Band bottom of a rectangular array of quantum dots with plane group p2mg

A particle in the infinite continuum has H = −∇²/(4π²) + V. The cell is spanned by perpendicular vectors of lengths 1 and 0.8. With centres in fractional coordinates, V = −5 in squares of side 0.26 (parallel to the axes) centred at (1/4, 0.95) and (3/4, 0.05); and V = 0 elsewhere. Bound its least energy E₀.

Bounds are rounded outwards (lower ones down, upper ones up), and each term in a sum's upper bound is rounded up. Percentage widths come from the printed numbers.

The squares fill f = 2×0.26²/0.8 ≈ 0.1690 of the cell. So ⟨V⟩ ≈ −0.845, its variance is σ² ≈ 3.511, and −5 ≤ E₀ ≤ −0.84. Wave vectors are listed in the reciprocal basis, so exp(2πi G·r) is periodic for integers G = (h, j), and |G|² = h² + 1.5625j². The ground state is periodic, and every wave but the constant has kinetic energy t = |G|² ≥ 1. Temple's bound fails, since 1 − 5 doesn't exceed ⟨V⟩. Capping all those t at 1 lowers H to 1 + V minus the projector on the constant. So E is a lower bound if 1 + V − E is positive, with harmonic mean at least 1. At E = −4.21 that mean is 1/(0.169/0.21 + 0.831/5.21) ≈ 1.037.

The Fourier coefficients are V(G) = V f F S, where F is the product of sin x/x at x = π × side × each Cartesian component of G, and S is the mean of exp(−2πi G·r) over the centres. Let w sum |V(G)|² over a set of equivalent G, so that by Parseval the w total σ². Among the first shells, it vanishes for (1, 0) and (3, 0). Off the constant, H ≥ t − 5, so by the Schur complement any E below −4 with Σ w/(t − 5 − E) ≤ ⟨V⟩ − E is a lower bound. Try E = −4.01, with F and w calculated from unrounded values:

G | count | t | F | S | w | w/(t − 0.99) ≤
(0, 1) | 2 | 1.5625 | 0.835 | 0.951 | 0.9008 | 1.574
(1, 1) | 4 | 2.5625 | 0.745 | 0.309 | 0.151 | 0.097
(2, 0) | 2 | 4 | 0.611 | −1 | 0.5330 | 0.178
(2, 1) | 4 | 5.5625 | 0.510 | −0.951 | 0.6724 | 0.148
(0, 2) | 2 | 6.25 | 0.436 | 0.809 | 0.1779 | 0.034
(1, 2) | 4 | 7.25 | 0.389 | 0.588 | 0.150 | 0.024

The remaining 0.926, or 26% of σ², has t ≥ 10.25 and adds at most 0.100. The total, 2.155, is under ⟨V⟩ − E ≥ 3.164, so E₀ ≥ −4.01, which beats −4.21.

Now keep all waves below t = Λ, and write [g] for a function's matrix in them. Schur's bound subtracts ([V²] − [V]²)/(Λ − 5 − E) from [V]. Capping the kinetic energy at Λ replaces [V] by [1/(Λ + V − E)]⁻¹ − Λ + E, since a positive g is at least [1/g]⁻¹. Either way, E is a lower bound if t plus that matrix has no eigenvalue below E.

waves | Λ | Ritz (upper) | Schur | capped | width/(⟨V⟩ − E₀) | time
1 | 1 | −0.84 | −4.88 | −4.21 | 239% | 10 ms
9 | 4 | −1.53 | −3.64 | −2.84 | 93% | 10 ms
23 | 10.25 | −2.14 | −2.50 | −2.38 | 17% | 11 ms
71 | 29 | −2.236 | −2.288 | −2.282 | 3.3% | 18 ms
199 | 80.6 | −2.2508 | −2.2604 | −2.2600 | 0.65% | 0.1 s
603 | 239 | −2.2536 | −2.2554 | −2.2553 | 0.12% | 1.2 s

So −2.2553 ≤ E₀ ≤ −2.2536. From 71 waves on, the width falls about as Λ^−1.6. The Ritz state has kinetic energy 1.3, and 71% of its weight in the squares, which fill 17%.

Second-order perturbation theory has Σw/t ≈ 0.577 + 0.059 + 0.133 + 0.121 + 0.028 + 0.021, plus at most 0.091. Its energy, in [−1.88, −1.78], is provably too high.

At other strengths:

V scaled by | ⟨V⟩ | capped, one wave | E₀ from 199 waves
−1 | 0.85 | 0.14 | [0.364, 0.366]
0.25 | −0.21 | −0.61 | [−0.285, −0.284]
1 | −0.85 | −4.21 | [−2.2600, −2.2508]
4 | −3.38 | −19.18 | [−15.548, −15.472]